Bounds from concavity in the spinless t–V model on the two-leg ladder at n = 1/2

Spinless fermions move on an infinite one-dimensional lattice with sites A and B in each cell. Each cell's bonds, with the far end's cell offset in brackets, are of two types:
  α (legs): A–A(1), B–B(1), with t = 1
  β (rungs): A–B, with t = 1.5
Each site has three bonds.

  H = Σ_bonds [−t T_ij + V q_i q_j],

with T_ij = c†_i c_j + h.c. and q_i = n_i − ½. Here V = 2. There are n = 1/2 fermions per site, or 1 per cell, and e is the ground-state energy per site. Let x = 1.5 be the hopping on the β bonds. What do energy bounds at other values of x prove about w = ⟨∂H/∂x⟩ per site, in any ground state at x = 1.5?

Bounds on e and w are rounded outwards (lower ones down, upper ones up). Gaps come from the printed numbers.

Here w = −0.5⟨T_ij on β bonds⟩, averaged over equivalent terms. The ground state at x = 1.5 is a trial state at any other x, so e(x) ≤ e(1.5) + (x − 1.5)w. A lower bound at a larger x therefore limits w from below, and one at a smaller x from above.

Lower bounds come from Anderson's argument. In a symmetry-averaged state equivalent terms have equal means, so one cell of H has the same mean as any cluster operator h with the same total coefficient for each type of term. That mean is at least the lowest level of h over all particle numbers. All sites are equivalent. The coefficients are optimized on the sites A0 B0 A1 B1 A2 B2, and then on A0 B0 A1 B1 A2 B2 A3 B3 A4 B4 A5 B5 A6, in 3 s a point. Sites are named by position, so B1 is site B of cell 1. Upper bounds are from matrix-product states of bond dimension up to 56. The gap between the two is given relative to the energy that the upper bound gains over uncorrelated sites, filled at random. These have energy 0.

At x = 1.5, with sites numbered from 1 as listed, the coefficients on six sites round to
  h = −2(T_13 + T_24 + T_35 + T_46)/4 − 0.69(T_12 + T_56)/2 − 0.81 T_34 + 4(q_1 q_3 + q_2 q_4 + q_3 q_5 + q_4 q_6)/4 − 0.41(q_1 q_2 + q_5 q_6)/2 + 2.41 q_3 q_4.
With 0, 1, 2, … fermions the lowest levels are about 1.50, −1.72, −2.17, −2.514, −2.17, −1.72, 1.50. The proved minimum gives e ≥ −2.5143/2 ≥ −1.2572.

At x = 3, the coefficients on six sites round to
  h = −2(T_13 + T_24 + T_35 + T_46)/4 − 0.72(T_12 + T_56)/2 − 2.28 T_34 + 4(q_1 q_3 + q_2 q_4 + q_3 q_5 + q_4 q_6)/4 − 1.18(q_1 q_2 + q_5 q_6)/2 + 3.18 q_3 q_4.
The levels are about 1.50, −3.48, −3.607, −3.607, −3.607, −3.48, 1.50. The proved minimum gives e ≥ −3.6074/2 = −1.8037. A separate certificate, not shown, has less rounded coefficients, and its own minimum over all particle numbers gives −1.8035.

The table's other lower bounds, including all those on 13 sites, come from separate certificates that are not shown. Unless stated otherwise, what follows uses the better lower bound in each row.
x | lower bound, 6 sites | lower bound, 13 sites | upper bound | gap
0 | −1.0637 | −0.9975 | – | –
0.375 | −1.0905 | −1.0071 | – | –
0.75 | −1.1434 | −1.0364 | −1.0259 | 1.0%
1.125 | −1.1994 | −1.0868 | – | –
1.5 | −1.2572 | −1.1615 | −1.1560 | 0.48%
2.25 | −1.4546 | −1.4388 | – | –
3 | −1.8035 | −1.7943 | −1.7936 | 0.039%
4.5 | −2.5324 | −2.5285 | – | –
6 | −3.2732 | −3.2711 | – | –

The chords from x = 1.5 are:
  to 0: w ≤ (−1.1560 + 0.9975)/1.5 ≤ −0.105
  to 0.375: w ≤ (−1.1560 + 1.0071)/1.125 ≤ −0.132
  to 0.75: w ≤ (−1.1560 + 1.0364)/0.75 ≤ −0.159
  to 1.125: w ≤ (−1.1560 + 1.0868)/0.375 ≤ −0.184
  to 2.25: w ≥ (−1.4388 + 1.1560)/0.75 ≥ −0.378
  to 3: w ≥ (−1.7943 + 1.1560)/1.5 ≥ −0.426
  to 4.5: w ≥ (−2.5285 + 1.1560)/3 ≥ −0.458
  to 6: w ≥ (−3.2711 + 1.1560)/4.5 ≥ −0.471
So −0.378 ≤ w ≤ −0.184, from x = 2.25 and 1.125. The trial state has −0.248 (uncertified). With six sites the range is −0.399 to −0.061.

At x = 0.75 the best chords go to 1.125 and 0.375: w ≥ (−1.0868 + 1.0259)/0.375 ≥ −0.163 and w ≤ (−1.0259 + 1.0071)/0.375 ≤ −0.050, against −0.109 in the trial state.
At x = 3 the best chords go to 4.5 and 2.25: w ≥ (−2.5285 + 1.7936)/1.5 ≥ −0.490 and w ≤ (−1.7936 + 1.4388)/0.75 ≤ −0.473, against −0.484 in the trial state.
Thus w falls by at least 0.31 from x = 0.75 to 3. Concavity also fills in the table: e(1.875) is at least the average of −1.1615 and −1.4388, so at least −1.3002, and at most −1.1560 + 0.375 × (−0.184) ≤ −1.2250.